Density-matrix bounds for HBeSeH as the orbital space grows

The model geometry is planar Cs, with these bond lengths in Å: Be–Se 2.04; Be–H1 1.33; Se–H2 1.47. Angles: Se–Be–H1 180°, H2–Se–Be 90°. H(M) is the Coulomb Hamiltonian of 10 electrons in the 5 highest filled orbitals of restricted Hartree–Fock/def2-SVP and the first M − 5 of their MP2 natural virtual orbitals, with 15 inner orbitals (11 a′, 4 a″) kept full. This finite model is defined by its integrals in double precision, and its lower bounds say nothing about the continuum.

Orbitals (Cs labels; main atomic weights; outer means beyond the valence shells):
1 (a′): mainly s; Se 4s 77%, H2 1s 15%
2 (a′): σ(Se–H2); Se 4p 55%, H2 1s 31%
3 (a′): σ(Be–H1); H1 1s 58%, Be 2s 25%
4 (a′): σ(Be–Se); Se 4p 77%, H1 1s 11%
5 (a″): Se 4pπ
6 (a′): σ*(Se–H2); Se 4p 39%, H2 1s 37%
7 (a′), 8 (a″): partly outer
9 (a′), 10 (a″): outer Se d
11 (a′): partly outer

E(M) is its lowest singlet eigenvalue, in millihartree (mEh) from the Hartree–Fock determinant Φ, at −2415.3591 hartree. How tight are the lower bounds at M = 6, 8, 9, 10 and 11, and does a bound for one space hold in the next?

Energy bounds are rounded outwards (lower ones down, upper ones up), and the tabulated MP2, CCSD and CCSD(T) energies towards E. The gaps and percentages that follow come from the printed numbers, and are rounded up where marked ≤.

⟨H⟩ is linear in the one- and two-electron density matrices (the moments), so its minimum under conditions that every state obeys is a lower bound, here certified in interval arithmetic. The minimizing moments are called the optimum. With annihilators a, occupations n = a†a and their total N, ⟨B†B⟩ ≥ 0 for any linear combination B of monomials aa (D), a†a† (Q) or a†a (G). For aaa (T1) or a†aa (T2), the three-electron terms cancel in ⟨B†B + BB†⟩ ≥ 0. The moments are spin-invariant, and obey the sum rules ⟨X(N − 10)⟩ = ⟨XS_z⟩ = 0 for X = 1 or a†a.

The MP2 occupations of orbitals 6 to 11 are 0.026, 0.018, 0.018, 0.014, 0.012, 0.010. Full CI gives the trial states Ψ, which are numerically exact.
M | determinants | totally symmetric singlet functions | distinct moments | E ≤
6 | C(6,5)² = 36 | 16 | 237 | −13.8043
8 | C(8,5)² = 3,136 | 616 | 616 | −44.0468
9 | C(9,5)² = 15,876 | 2,744 | 990 | −61.143
10 | C(10,5)² = 63,504 | 9,800 | 1,391 | −79.48
11 | C(11,5)² = 213,444 | 30,744 | 2,041 | −88.76

Lower bounds, each with its gap over the correlation energy −E(M) and its seconds (– was not run):
M | DQ | DQG | DQG+T1 | DQG+T1+T2
6 | −13.8044 (≤ 0.00073%, 0.04) | −13.8044 (≤ 0.00073%, 0.07) | −13.8044 (≤ 0.00073%, 0.1) | −13.8044 (≤ 0.00073%, 0.6)
8 | −163.1 (270%, 0.2) | −50.57 (15%, 0.4) | −46.12 (4.7%, 0.8) | −44.1471 (0.23%, 7.3)
9 | −311 (409%, 0.6) | −76.39 (25%, 1) | −66.19 (8.3%, 2.3) | −61.404 (0.43%, 15)
10 | −477 (500%, 1.2) | −101.4 (28%, 2.0) | −87.30 (9.8%, 5.2) | –
11 | −602 (578%, 2.4) | −117.1 (32%, 5.3) | −100.50 (13%, 8.2) | –
At M = 6 there are only two holes, for which Q is exact.

At M = 8 (moments are uncertified), the DQG optimum violates T1, for example on orbitals 5 [Se 4pπ] and 7, 8 [partly outer]. For B = a₈↑a₇↑a₅↑ (braces are anticommutators), {B†, B} = n₅↑n₇↑n₈↑ + (1−n₅↑)(1−n₇↑)(1−n₈↑) = 1 − n₅↑ − n₇↑ − n₈↑ + n₅↑n₇↑ + n₅↑n₈↑ + n₇↑n₈↑ has the mean 0.0008 in Ψ, but −0.0019 in that optimum. Alone, this inequality gives E ≥ −50.38, closing 2.9% of the gap.

At M = 8, the DQG optimum violates T2, for example on orbitals 4 [σ(Be–Se)], 5 [Se 4pπ] and 7, 8 [partly outer]. Take B₁ = a†₈↓a₈↑a₇↑ and B₂ = a†₄↓a₈↑a₅↑.
rounded mean of | Ψ | DQG
{B₁†, B₁} = n₇↑n₈↑(1−n₈↓) + (1−n₇↑)(1−n₈↑)n₈↓ = n₈↓ + n₇↑n₈↑ − n₇↑n₈↓ − n₈↑n₈↓ | 0.0060 | 0.0063
{B₂†, B₂} = (1−n₄↓)n₅↑n₈↑ + n₄↓(1−n₅↑)(1−n₈↑) | 0.0045 | 0.0027
{B₁†, B₂} = [n₈↑ + (1−n₈↑)]a†₄↓a†₇↑a₈↓a₅↑ = a†₄↓a†₇↑a₈↓a₅↑ | 0.0036 | 0.0058
In the last column the cross term's size exceeds the Cauchy–Schwarz limit √(0.0063×0.0027) = 0.0041. For B = B₁ − B₂, ⟨B†B + BB†⟩ = 0.0063 + 0.0027 − 2×0.0058 = −0.0026, against 0.0033 in Ψ. Alone, this 2×2 block gives E ≥ −50.38, closing 2.9% of the gap.

At M = 9, the DQG optimum violates T2, for example on orbitals 2 [σ(Se–H2)], 5 [Se 4pπ], 6 [σ*(Se–H2)], 8 [partly outer] and 9 [outer Se d]. Take B₁ = a†₈↑a₉↑a₆↑ and B₂ = a†₅↑a₆↑a₂↑.
rounded mean of | Ψ | DQG
{B₁†, B₁} = n₆↑(1−n₈↑)n₉↑ + (1−n₆↑)n₈↑(1−n₉↑) = n₈↑ − n₆↑n₈↑ + n₆↑n₉↑ − n₈↑n₉↑ | 0.0115 | 0.0096
{B₂†, B₂} = n₂↑(1−n₅↑)n₆↑ + (1−n₂↑)n₅↑(1−n₆↑) | 0.0041 | 0.0012
{B₁†, B₂} = −[n₆↑ + (1−n₆↑)]a†₅↑a†₉↑a₈↑a₂↑ = −a†₅↑a†₉↑a₈↑a₂↑ | −0.0034 | −0.0063
In the last column the cross term's size exceeds the Cauchy–Schwarz limit √(0.0096×0.0012) = 0.0034. For B = B₁ + 2B₂, ⟨B†B + BB†⟩ = 0.0096 + 4×0.0012 − 4×0.0063 = −0.0108, against 0.0143 in Ψ. Alone, this 2×2 block gives E ≥ −76.26, closing 0.9% of the gap.

At M = 10, the DQG optimum violates T1, for example on orbitals 2 [σ(Se–H2)], 6 [σ*(Se–H2)] and 9 [outer Se d]. For B = a₉↑a₆↑a₂↑, {B†, B} = n₂↑n₆↑n₉↑ + (1−n₂↑)(1−n₆↑)(1−n₉↑) = 1 − n₂↑ − n₆↑ − n₉↑ + n₂↑n₆↑ + n₂↑n₉↑ + n₆↑n₉↑ has the mean 0.0031 in Ψ, but −0.0012 in that optimum. Alone, this inequality gains next to nothing.

The best bounds enclose the fall in E at each step. The last two columns name the first trial state that lies below the smaller space's lower bound.
step | at least | at most | undercuts DQG | undercuts DQ
6 → 8 | −13.8044 − (−44.0468) = 30.2424 | −13.8043 − (−44.1471) = 30.3428 | M = 8 | M = 8
8 → 9 | −44.1471 − (−61.143) = 16.9959 | −44.0468 − (−61.404) = 17.3572 | M = 9 | none here
9 → 10 | −61.404 − (−79.48) = 18.076 | −61.143 − (−87.30) = 26.157 | M = 10 | none here
10 → 11 | −87.30 − (−88.76) = 1.46 | −79.48 − (−100.50) = 21.02 | none here | none here
So a bound does not carry over: the best one for M = 6, 8, 9 or 10 is provably false in the next space.

Floating-point approximations, and the side of E(M) on which the bounds put them:
M | MP2 | CCSD | CCSD(T)
6 | −9.6 above | −13.8043 undecided | −13.8043 undecided
8 | −33.5 above | −43.77 above | −43.957 above
9 | −49.7 above | −60.44 above | −60.94 above
10 | −67.7 above | −78.41 above | −79.19 above
11 | −75.5 above | −87.52 above | −88.43 above
With all 31 virtual orbitals, MP2 gives −153.4.